Exactly solvable pieces for the spin-3/2 Heisenberg model on a modulated pyrochlore lattice, J = (1, 1/4, −1/3, 1/3)

Spins 3/2 sit on an infinite pyrochlore lattice with a periodic pattern of couplings. Its 3D cell has eight sites (A1 to A6, B, C), and A2(0,−1,0) is A2 shifted by (0,−1,0) cells. Each cell's 24 bonds form four symmetry classes:
class 1, J₁ = 1: A1–A2, A1–A3, A2–A3, A4–A5, A4–A6, A5–A6 (making triangles)
class 2, J₂ = 1/4: A1–A2(0,−1,0), A1–A3(−1,0,0), A2–A3(−1,1,0), A4–A5(1,0,0), A4–A6(0,1,0), A5–A6(−1,1,0) (making triangles)
class 3, J₃ = −1/3: A1–B, A2–B, A3–B, A4–B, A5–B, A6–B (making six-arm stars)
class 4, J₄ = 1/3: A1–C, A2–C(0,1,0), A3–C(1,0,0), A4–C(0,1,−1), A5–C(−1,1,−1), A6–C(0,0,−1) (making six-arm stars)
H = Σ J Sᵢ·Sⱼ counts each bond once, with ħ = 1. Bound the ground-state energy per site, e.

Decimal bounds are rounded outwards (lower ones down, upper ones up). Gaps and percentages come from the printed numbers.

Let cₖ be the mean of ⟨S·S⟩ over class k. The classes have 3/4, 3/4, 3/4 and 3/4 bonds per site, so e = (3/4)c₁ + (3/16)c₂ − (1/4)c₃ + (1/4)c₄. An operator inequality on a small piece, averaged over its symmetry copies, constrains c₁, c₂, c₃ and c₄ in any state. Minimizing e under such constraints gives a lower bound. A piece's sites are numbered as listed, and a sum of spins shares its letter with its quantum number.

Single bonds allow −15/4 ≤ c₁, c₂, c₃, c₄ ≤ 9/4, so e ≥ −321/64, with the optimum c = (−15/4, −15/4, 9/4, −15/4).

Stars.
(a) On the three-arm star {A1, A2, A3, C}, K = S₂+S₃+S₄ and T = S₁+K give S₁·K = (1/2)T(T+1) − (1/2)K(K+1) − 15/8, with minimum −33/4 at (K, T) = (9/2, 3) (next −27/4 at (7/2, 2), then −21/4 at (5/2, 1)). Its bonds 1–2, 1–3 (class 1) and 1–4 (class 4) give 2c₁ + c₄ ≥ −33/4, which the last optimum's −45/4 violates.
(b) The three-arm star {A1, A2, A3, A2(0,−1,0)} has the levels of (a). Its bonds 1–2, 1–3 (class 1) and 1–4 (class 2) give 2c₁ + c₂ ≥ −33/4, which the last optimum's −45/4 violates.
(c) On the four-arm star {A1, A2, A3, A2(0,−1,0), A3(−1,0,0)}, K = S₂+S₃+S₄+S₅ and T = S₁+K give S₁·K = (1/2)T(T+1) − (1/2)K(K+1) − 15/8, with minimum −21/2 at (K, T) = (6, 9/2) (next −9 at (5, 7/2), then −15/2 at (4, 5/2)). Its bonds 1–2, 1–3 (class 1) and 1–4, 1–5 (class 2) give 2c₁ + 2c₂ ≥ −21/2, which the last optimum's −15 violates.
By c₃ ≤ 9/4, (a), (b) and (c), e = (1/4)(−c₃) + (1/4)(2c₁ + c₄) + (1/16)(2c₁ + c₂) + (1/16)(2c₁ + 2c₂) ≥ −9/16 − 33/16 − 33/64 − 21/32 = −243/64, now at c = (−3, −9/4, 9/4, −9/4).

Simplices.
(d) On the triangle {A1, A2, A3}, T = S₁+S₂+S₃ gives S₁·S₂ + S₁·S₃ + S₂·S₃ = (1/2)T(T+1) − 45/8, with minimum −21/4 at T = 1/2 (next −15/4 at 3/2, then −5/4 at 5/2). Its three bonds of class 1 give 3c₁ ≥ −21/4, which the last optimum's −9 violates.
(e) On the tetrahedron {A1, C, A2(0,−1,0), A3(−1,0,0)}, T = S₁+S₂+S₃+S₄ gives S₁·S₂ + S₁·S₃ + S₁·S₄ + S₂·S₃ + S₂·S₄ + S₃·S₄ = (1/2)T(T+1) − 15/2, with minimum −15/2 at T = 0 (next −13/2 at 1, then −9/2 at 2). Its bonds 1–3, 1–4, 3–4 (class 2) and 1–2, 2–3, 2–4 (class 4) give 3c₂ + 3c₄ ≥ −15/2, which the last optimum's −27/2 violates.
The new optimum also rests on a piece of an earlier kind.
(f) On the six-arm star {C, A1, A2(0,−1,0), A3(−1,0,0), A6(0,0,1), A4(0,−1,1), A5(1,−1,1)}, K = S₂+…+S₇ and T = S₁+K give S₁·K = (1/2)T(T+1) − (1/2)K(K+1) − 15/8, with minimum −15 at (K, T) = (9, 15/2) (next −27/2 at (8, 13/2), then −12 at (7, 11/2)). Its six bonds of class 4 give 6c₄ ≥ −15, which the last optimum's −27/2 satisfies.
By c₃ ≤ 9/4, (f), (d) and (e), e = (1/4)(−c₃) + (1/96)(6c₄) + (1/4)(3c₁) + (1/16)(3c₂ + 3c₄) ≥ −9/16 − 5/32 − 21/16 − 15/32 = −5/2, now at c = (−7/4, 0, 9/4, −5/2).

Complete multipartite pieces gain nothing, as c = (−7/4, 0, 9/4, −5/2) still satisfies both inequalities kept for these pieces: 2c₁ + 2c₃ ≥ −12, from equal weights on the square {A1, A2, A3, B} (opposite corners first); and 2c₂ + 2c₄ ≥ −12, from equal weights on the square {A1, C, A2(0,−1,0), A3(−1,0,0)} (opposite corners first).

Pieces with weighted inner bonds.
(g) On the tetrahedron {B, A1, A2, A3}, K = S₂+S₃+S₄ and T = S₁+K give −S₁·K + S₂·S₃ + S₂·S₄ + S₃·S₄ = −(1/2)T(T+1) + K(K+1) − 15/4, with minimum −6 at (K, T) = (1/2, 2) and (3/2, 3) (next −5 at (5/2, 4), then −4 at (1/2, 1)). Its bonds 2–3, 2–4, 3–4 (class 1) and 1–2, 1–3, 1–4 (class 3), counted with their weights, give 3c₁ − 3c₃ ≥ −6, which the last optimum's −12 violates.
(h) On the 6-site piece {A1, A2, A3, C, A2(0,−1,0), A3(−1,0,0)}, K = S₂+S₃, L = S₄+S₅+S₆, M = K+L and T = S₁+M give 4S₁·M + 4(S₄·S₅ + S₄·S₆ + S₅·S₆) + 3S₂·S₃ = 2T(T+1) − 2M(M+1) + 2L(L+1) + (3/2)K(K+1) − 165/4, with minimum −177/4 at (K, L, M, T) = (1, 1/2, 3/2, 0), (1, 3/2, 5/2, 1), (2, 1/2, 5/2, 1) and (2, 3/2, 7/2, 2) (next −165/4). Its bonds 1–2, 1–3, 2–3 (class 1), 1–5, 1–6, 5–6 (class 2) and 1–4, 4–5, 4–6 (class 4), counted with their weights, give 11c₁ + 12c₂ + 12c₄ ≥ −177/4, which the last optimum's −197/4 violates.
(i) On the 7-site piece {C, A1, A2(0,−1,0), A3(−1,0,0), A6(0,0,1), A4(0,−1,1), A5(1,−1,1)}, K = S₂+S₃+S₄, L = S₅+S₆+S₇, M = K+L and T = S₁+M give 5S₁·M + 3(S₅·S₆ + S₅·S₇ + S₆·S₇) + 3(S₂·S₃ + S₂·S₄ + S₃·S₄) = (5/2)T(T+1) − (5/2)M(M+1) + (3/2)L(L+1) + (3/2)K(K+1) − 345/8, with minimum −105/2 at (K, L, M, T) = (3/2, 3/2, 3, 3/2), (3/2, 5/2, 4, 5/2) and (5/2, 5/2, 5, 7/2) (next −99/2), up to swapping like groups of sites. Its six class-2 and six class-4 bonds, counted with their weights, give 18c₂ + 30c₄ ≥ −105/2, which the last optimum's −75 violates.
By (d), (g), (h) and (i), e = (53/384)(3c₁) + (1/12)(3c₁ − 3c₃) + (1/128)(11c₁ + 12c₂ + 12c₄) + (1/192)(18c₂ + 30c₄) ≥ −371/512 − 1/2 − 177/512 − 35/128 = −59/32, now at c = (−7/4, −5/6, 1/4, −5/4).

Trial states give upper bounds.
Point the spins in a plane, with A1 at 0°, A2 at 135°, A3 at 270°, A4 at 270°, A5 at 0°, A6 at 135°, B at 315°, C at 195°, and turn them by 300°, 15° and 135° per cell along the three axes. Then c₁ = (3/4)cos 90° + (3/2)cos 135°, c₂ = (3/4)cos 30° + (3/4)cos 120° + (3/4)cos 150°, c₃ = (3/2)cos 45° + (3/4)cos 180° and c₄ = (3/4)cos 75° + (3/4)cos 135° + (3/4)cos 165°, so e ≤ −1.2086.
Put A3, A6 and C down and A1, A2, A4, A5 and B up in every cell. Then 4 of 6, 4 of 6, 2 of 6 and 4 of 6 bonds are antiparallel, so c = (−3/4, −3/4, 3/4, −3/4) and e ≤ −69/64 < −1.0781.
On each antiparallel bond of class 1 or 4, with i up and j down, now apply exp(−2iθ SˣᵢSʸⱼ), and write s = sin θ, u = cos θ. These gates commute, and a partner of spin S shortens a site's mean spin by u^(2S). Summing 2S over a site's partners gives m = 6 (A1, A2, A3, A4, A5, A6), 0 (B) and 12 (C). With g = uᵐ⁻¹, a gated bond's ⟨S·S⟩ is multiplied by gᵢgⱼ + s(gᵢ + gⱼ), and any other's by u^(2S) for each partner that its ends don't share:
  c₁ = (3/4)u⁶ − (3/2)u¹⁰ − 3su⁵
  c₂ = (3/4)u⁶ − (3/2)u¹²
  c₃ = (3/4)u⁶
  c₄ = −(3/2)u¹⁶ + (3/4)u¹⁸ − (3/2)su⁵ − (3/2)su¹¹
At s = 0.18, c ≈ (−1.0901, −0.5516, 0.6794, −1.0689) and e ≤ −1.3580.
Or isolate the 7-site piece {B, A1, A2, A3, A4, A5, A6}, repeated in every cell, and leave the other spin unpolarized. Rotation-averaged ground states make all other bonds vanish. On {B, A1, A2, A3, A4, A5, A6}, K = S₂+S₃+S₄, L = S₅+S₆+S₇, M = K+L and T = S₁+M give −(1/3)S₁·M + S₅·S₆ + S₅·S₇ + S₆·S₇ + S₂·S₃ + S₂·S₄ + S₃·S₄ = −(1/6)T(T+1) + (1/6)M(M+1) + (1/2)L(L+1) + (1/2)K(K+1) − 85/8, with minimum −11 at (K, L, M, T) = (1/2, 1/2, 1, 5/2). So e ≤ (−11)/8 = −11/8 = −1.375.

Each row keeps the pieces above it, except in the last column. Gaps run from the exact fractions above to the −11/8 of the product of pieces, relative to its magnitude.
pieces added | inequalities kept for these pieces (the strongest for each left side) | e ≥ | gap | e ≥ from these and single bonds
single bonds | 8 | −5.0157 | 265% | −5.0157
stars | 30 | −3.7969 | 176% | −3.7969
simplices | 6 | −2.5000 | 82% | −2.5157
complete multipartite pieces | 2 | −2.5000 | 82% | −4.7344
pieces with weighted inner bonds | 609 | −1.8438 | 34% | −1.9258
The last column also rests on:
  c₂ + 2c₄ ≥ −21/4, from equal weights on the triangle {A1, C, A3(−1,0,0)}
  5c₁ ≥ −39/4, from weights 2 (1–2, 1–3) and 1 (2–3) on the triangle {A1, A2, A3}
  18c₂ + 42c₄ ≥ −141/2, from weights 7 (1–2, 1–3, 1–4, 1–5, 1–6, 1–7) and 3 (2–3, 2–4, 3–4, 5–6, 5–7, 6–7) on the 7-site piece {C, A1, A2(0,−1,0), A3(−1,0,0), A6(0,0,1), A4(0,−1,1), A5(1,−1,1)}
  for simplices, e = (1/4)(−c₃) + (1/16)(c₂ + 2c₄) + (1/4)(3c₁) + (1/24)(3c₂ + 3c₄) ≥ −9/16 − 21/64 − 21/16 − 5/16 = −161/64
  for complete multipartite pieces, e = (3/4)c₁ + (1/4)(−c₃) + (1/16)c₄ + (3/32)(2c₂ + 2c₄) ≥ −45/16 − 9/16 − 15/64 − 9/8 = −303/64
  for pieces with weighted inner bonds, e = (19/256)(5c₁) + (1/12)(3c₁ − 3c₃) + (3/256)(11c₁ + 12c₂ + 12c₄) + (1/384)(18c₂ + 42c₄) ≥ −741/1024 − 1/2 − 531/1024 − 47/256 = −493/256
Of the inequalities kept in all rows together, 633 aren't printed above, as no bound in the table needs them.

So −1.8438 ≤ e ≤ −1.3750. The product of pieces, with c = (−7/4, 0, 1/4, 0), leaves slack 0 in (d), 0 in (g), 25 in (h) and 105/2 in (i). Multiplied by 53/384, 1/12, 1/128 and 1/192, that is 0%, 0%, 42% and 58% of the gap of 15/32. With e ≤ −11/8, single bonds and the lettered inequalities force −1.750 ≤ c₁ ≤ −0.734; −1.625 ≤ c₃ ≤ 1.266; c₄ ≥ −2.500.

Varying J₂ alone also uses:
  3c₂ ≥ −21/4, from equal weights on the triangle {A1, A2(0,−1,0), A3(−1,0,0)}
  11c₁ + 11c₂ ≥ −69/2, from weights 4 (1–2, 1–3, 1–4, 1–5) and 3 (2–3, 4–5) on the bow tie {A1, A2, A3, A2(0,−1,0), A3(−1,0,0)}
  25c₁ + 26c₂ + 22c₄ ≥ −375/4, from weights 10 (1–2, 1–3, 1–4, 1–5, 1–6), 6 (4–5, 4–6, 5–6) and 5 (2–3) on the 6-site piece {A1, A2, A3, C, A2(0,−1,0), A3(−1,0,0)}
  6c₂ + 18c₄ ≥ −63/2, from weights 3 (1–2, 1–3, 1–4, 1–5, 1–6, 1–7) and 1 (2–3, 2–4, 3–4, 5–6, 5–7, 6–7) on the 7-site piece {C, A1, A2(0,−1,0), A3(−1,0,0), A6(0,0,1), A4(0,−1,1), A5(1,−1,1)}
  24c₂ + 18c₄ ≥ −99/2, from weights 4 (2–3, 2–4, 3–4, 5–6, 5–7, 6–7) and 3 (1–2, 1–3, 1–4, 1–5, 1–6, 1–7) on the 7-site piece {C, A1, A2(0,−1,0), A3(−1,0,0), A6(0,0,1), A4(0,−1,1), A5(1,−1,1)}
  18c₂ + 42c₄ ≥ −141/2, as above
The bound is then a broken line:
J₂ | optimal c | e ≥
0 to 1/9 | (−7/4, 9/4, 1/4, −5/2) | −2 + (27/16)J₂
1/9 to 1/7 | (−7/4, 3/4, 1/4, −2) | −15/8 + (9/16)J₂
1/7 to 1/5 | (−7/4, −5/12, 1/4, −3/2) | −7/4 − (5/16)J₂
1/5 to 1/3 | (−7/4, −5/6, 1/4, −5/4) | −27/16 − (5/8)J₂
1/3 to 13/33 | (−7/4, −25/24, 1/4, −25/24) | −157/96 − (25/32)J₂
13/33 to 15/22 | (−7/4, −61/44, 1/4, −307/484) | −2969/1936 − (183/176)J₂
15/22 to 10/9 | (−5769/3740, −5961/3740, 1711/3740, −2337/3740) | −4271/2992 − (17883/14960)J₂
10/9 to 2 | (−61/44, −7/4, 27/44, −5/12) | −685/528 − (21/16)J₂